A renormalized lower bound for the spin-1 XX chain with rhombic anisotropy

Each site n ∈ ℤ has a spin Sₙ of length 1 (ħ = 1), and

H = Σₙ [−(SˣₙSˣₙ₊₁ + SʸₙSʸₙ₊₁) − [(Sˣₙ)² − (Sʸₙ)²]].

Bound the ground-state energy per site, e, by consistent marginals that a matrix-product tensor compresses.

Bounds are rounded outwards (lower ones down, upper ones up). Gaps come from the printed numbers.

Take the matrix-product state with A(+) = [[−9, 3], [−3, 0]], A(0) = [[10, 0], [0, 3]] and A(−) = [[−9, −3], [3, 0]]. On the entries 11, 12, 22 of a symmetric M, its transfer map M → ΣAMAᵀ is [[262, 0, 18], [0, 12, 0], [18, 0, 9]], with leading eigenvalue (271 + √65305)/2 ≈ 263.27. Contracting with the fixed point [[0.934, 0], [0, 0.066]] (shown rounded) on both sides gives ⟨SˣₙSˣₙ₊₁ + SʸₙSʸₙ₊₁⟩ = 0.9841 and ⟨(Sˣₙ)² − (Sʸₙ)²⟩ = 0.6026, so e ≤ −1.5867. Bond dimension χ = 16 gives e ≤ −1.589190. The best product state found has −1.562500, which puts the correlation energy at about 0.026690. Gaps to −1.589190, in brackets below, are fractions of that.

Minimizing the energy over density matrices of a window whose left and right marginals agree gives e ≥ −1.733 on 2 sites (539%), −1.607 on 3 (67%), −1.5960 on 4 (26%) and −1.5913 on 5 (7.9%), the last in 1 s.

Beyond four sites, keep only ω = (1⊗W⊗1)ρ(1⊗W⊗1)ᵀ, of side 9χ², where W sends the inner spins to the product of their matrices: ++ → [[72, −27], [27, −9]], +0 → [[−90, 9], [−30, 0]], +− → [[90, 27], [27, 9]], 0+ → [[−90, 30], [−9, 0]], 00 → [[100, 0], [0, 9]], 0− → [[−90, −30], [9, 0]], −+ → [[90, −27], [−27, 9]], −0 → [[−90, −9], [30, 0]], −− → [[72, 27], [−27, −9]], and so on. If R and L multiply in one more spin's matrix on the right and on the left, the next length's ω′ ⪰ 0 has tr_right ω′ = (1⊗R)ω(1⊗R)ᵀ and tr_left ω′ = (L⊗1)ω(L⊗1)ᵀ. The state is also averaged over the rotation by π about z and the rotation by π about x, which the four-site ρ must respect. The true state meets all these conditions whatever the tensor, so each entry below is a lower bound on e. A column ends when it stalls, closes the gap or grows costly.

sites | side of ρ | the tensor above | a χ = 3 tensor with energy −1.589184
6 | 729 | −1.5916 (9.0%), 0.2 s | −1.59004 (3.2%), 1 s
8 | 6561 | −1.5916 (9.0%), 0.3 s | −1.58934 (0.56%), 3 s
12 | 3¹² | not run | −1.589206 (0.060%), 8 s
16 | 3¹⁶ | not run | −1.589202 (0.045%), 13 s
24 | 3²⁴ | not run | −1.589202 (0.045%), 25 s

Compression leaves a gap of 0.000012 at best in this table, 176 times smaller than the 0.002110 of five full sites. A random χ = 2 tensor gives −1.58983 (2.4%) on 12 sites. Altogether −1.589202 ≤ e ≤ −1.589190. The lower bound comes from the table's entry for 16 sites and χ = 3, and the upper from the state with χ = 16, by separate certificates that are not printed.

uncertified mean | optimum on 16 sites, χ = 3 | a trial state of large χ
SˣₙSˣₙ₊₁ + SʸₙSʸₙ₊₁ | 0.9901 | 0.9901
(Sˣₙ)² − (Sʸₙ)² | 0.5991 | 0.5991